Weighted clusters for the spin-1/2 Heisenberg model in a field on the J₁–J₂ pyrochlore lattice, J = (1, 0.6), h = 2

Spins 1/2 sit on the infinite J₁–J₂ pyrochlore lattice. Its 3D cell has four sites (A1 to A4), and A2(0,0,1) is A2 shifted by (0,0,1) cells. Each cell's 36 bonds form two symmetry classes:
class 1, J₁ = 1: A1–A2, A1–A2(0,0,1), A1–A3, A1–A3(1,0,0), A1–A4, A1–A4(0,1,0), A2–A3(1,0,0), A2–A3(0,0,−1), A2–A4(0,1,0), A2–A4(0,0,−1), A3–A4, A3–A4(−1,1,0) (first neighbours, making a connected net)
class 2, J₂ = 0.6: A1–A2(−1,0,0), A1–A2(0,−1,0), A1–A2(1,0,1), A1–A2(0,1,1), A1–A3(0,1,0), A1–A3(0,0,−1), A1–A3(1,−1,0), A1–A3(1,0,1), A1–A4(1,0,0), A1–A4(0,0,−1), A1–A4(−1,1,0), A1–A4(0,1,1), A2–A3, A2–A3(0,1,0), A2–A3(1,0,−1), A2–A3(1,−1,−1), A2–A4, A2–A4(1,0,0), A2–A4(0,1,−1), A2–A4(−1,1,−1), A3–A4(−1,0,0), A3–A4(0,1,0), A3–A4(−1,0,−1), A3–A4(0,1,1) (second neighbours, making a connected net)
H = Σ J Sᵢ·Sⱼ − h Σ Sᶻᵢ counts each bond once, with h = 2 and ħ = 1. Bound the ground-state energy per site, e.

Bounds are rounded outwards (lower ones down, upper ones up). Gaps and percentages come from the printed numbers.

Let c₁, c₂ be the means of ⟨S·S⟩ over each class and m that of ⟨Sᶻ⟩ over the sites. Then e = 3c₁ + 3.6 c₂ − 2m. Let each bond take the field (5/33)|J| from each end. One bond splits by its total Sᶻ, with levels −0.75, 0.25, 13/132, 53/132 in class 1; −0.45, 0.15, 13/220, 53/220 in class 2. Term by term, e ≥ −3 × 0.75 − 6 × 0.45 = −4.9500.

Any state bounds e from above. These repeat a unit along the given cell vectors, perhaps with commuting or disjoint gates on top, so that interval arithmetic can evaluate them on the infinite lattice.
optimized unit | repeated by | e ≤
four unentangled spins | (1,0,0) (0,1,0) (0,0,1) | −0.6636
four spins with 36 commuting gates exp(−iθSᶻSᶻ), one a bond, in local axes | (1,0,0) (0,1,0) (0,0,1) | −0.7831
one 16-site cluster | (1,1,1) (1,0,2) (1,−1,−1) | −0.7403
one 16-site cluster joined by four 4-site gates | (1,0,2) (1,0,0) (1,−2,0) | −0.7714

For Anderson's cluster bound, spread one cell's total couplings, 12 for c₁, 14.4 for c₂ and −8 for m, over the matching terms in a cluster, to make an operator W. Averaged over its symmetry copies, ⟨W⟩ = 4e in the ground state, so e ≥ λ/4 for its lowest eigenvalue λ. The weights can be tuned, and other terms added with weights that cancel over equivalent places, since neither changes that average. These are six of 50 clusters tried with tuned weights, each the best trade-off of bound and simplicity in its size range, except V, picked as a weaker contrast:
I, a triangle with two of its 33 neighbours: A1, A2, A4, A3, A3(1,0,0)
II, a triangle with four of its 33 neighbours: A1, A2, A4, A3, A3(1,0,0), A2(0,−1,0), A4(0,0,−1)
III, a triangle with six of its 33 neighbours: A1, A2, A4, A3, A3(1,0,0), A2(0,−1,0), A4(0,0,−1), A3(0,0,−1), A3(1,−1,0)
IV, a triangle with nine of its 33 neighbours: A1, A2, A4, A1(0,−1,−1), A2(0,−1,0), A4(0,0,−1), A3, A3(1,0,0), A3(0,0,−1), A3(1,−1,0), A2(−1,0,0), A4(1,0,0)
V, a class-1 triangle with nine of its 31 neighbours: A1, A2, A4(0,1,0), A3, A3(0,1,0), A3(0,0,−1), A2(−1,0,0), A1(−1,1,0), A1(−1,0,−1), A2(−1,1,0), A4(−1,1,0), A4(−1,1,−1)
VI, a triangle with eleven of its 33 neighbours: A1, A2, A4, A1(0,−1,−1), A3, A3(1,0,0), A2(0,0,1), A4(0,1,0), A2(0,−1,0), A4(0,0,−1), A3(0,0,−1), A3(1,−1,0), A2(−1,0,0), A4(1,0,0)

The table has certified lower bounds on e, with the number of free weights in brackets. The gap is from a row's best bound to the best trial state's energy, relative to that energy's magnitude, 0.7831.
cluster | sites | bonds by class | equal weights | tuned weights | added pair terms | added three-site terms | gap | seconds
I | 5 | 6+3 | −2.0058 | −1.5661 (5) | −1.5564 (11) | −1.4851 (18) | 90% | 0.2
II | 7 | 8+8 | −1.4913 | −1.3237 (10) | −1.3057 (24) | −1.2609 (57) | 61% | 0.7
III | 9 | 12+10 | −1.5632 | −1.2063 (14) | −1.1832 (42) | −1.1495 (150) | 47% | 5
IV | 12 | 16+20 | −1.2698 | −1.0715 (23) | −1.0491 (79) | not run | 34% | 12
V | 12 | 18+24 | −1.0952 | −1.0919 (1) | −1.0918 (3) | −1.0795 (8) | 38% | 3
VI | 14 | 22+25 | −1.2099 | −1.0239 (30) | −1.0033 (112) | not run | 28% | 61
On VI, tuned weights close 44% of the gap from −1.2099 and added pair terms 4.8%.

Number the sites of V from 1 to 12. Each row's terms share its weight evenly.
for | terms | equal weight | mean in a ground state of that W | tuned weight
c₁ | 1–2, 1–3, 2–3, 4–7, 4–11, 5–8, 5–10, 6–9, 6–12, 7–11, 8–10, 9–12 | 8 | −0.086 | 8.3
c₁ | 1–4, 2–6, 3–5, 7–9, 8–11, 10–12 | 4 | −0.188 | 3.7
c₂ | 1–5, 1–6, 1–7, 1–11, 2–4, 2–5, 2–9, 2–12, 3–4, 3–6, 3–8, 3–10, 4–8, 4–9, 5–11, 5–12, 6–7, 6–10, 7–8, 7–12, 8–12, 9–10, 9–11, 10–11 | 14.4 | −0.158 | 14.4
m | 1, 2, 3, 4, 5, 6, 7, 8, 9, 10, 11, 12 | −8 | 0.083 | −8
Equal weights let c₁ be −0.188 on 1–4 but −0.086 on the equivalent 1–2. Tuning gives these two terms the weights 0.62 and 0.69, and both means become −0.119 in a mixture of the tuned W's lowest states. For total Sᶻ = −1, 0, 1, 2, 3, W's lowest levels are −3.0342, −4.2213, −4.3675, −4.0428, −3.1192, and no other sector goes below the least of them. With these rounded weights, interval Cholesky factorization proves W ≥ −4.3675, so e ≥ −1.0919.

The best lower bound is the table's entry for VI with added pair terms, whose certificate isn't printed. So −1.0033 ≤ e ≤ −0.7831, which is 0.1195 to 0.3397 below the unentangled state's −0.6636.
uncertified mean | optimum of cluster VI | best trial state | difference × coefficient in e
c₁ | −0.0737 | −0.0964 | −0.0681
c₂ | −0.1635 | −0.0816 | 0.2948
m | 0.0967 | 0.1001 | −0.0068
The last column adds up to 0.2199, which differs from cluster VI's gap of 0.2202 owing to rounding.

Retuning cluster IV, without added terms, at other values of h gives these bounds, beside its uncertified means:
h | e ≥ | c₁ | c₂ | m
0.5 | −0.9849 | −0.12 | −0.17 | 0.03
1 | −1.0031 | −0.12 | −0.17 | 0.05
1.5 | −1.0321 | −0.11 | −0.17 | 0.07
2.5 | −1.1223 | −0.09 | −0.15 | 0.11
3 | −1.1836 | −0.08 | −0.15 | 0.13
4 | −1.3407 | −0.06 | −0.13 | 0.18
Used as a trial state at another h, the original ground state has energy e + (−m)(h − 2), which can't be below that row's bound. Since e ≤ −0.7831, h = 4 gives m ≤ (−1.3407 + 0.7831)/(−2) ≤ 0.279 and h = 0.5 gives m ≥ (−0.9849 + 0.7831)/1.5 ≥ −0.135.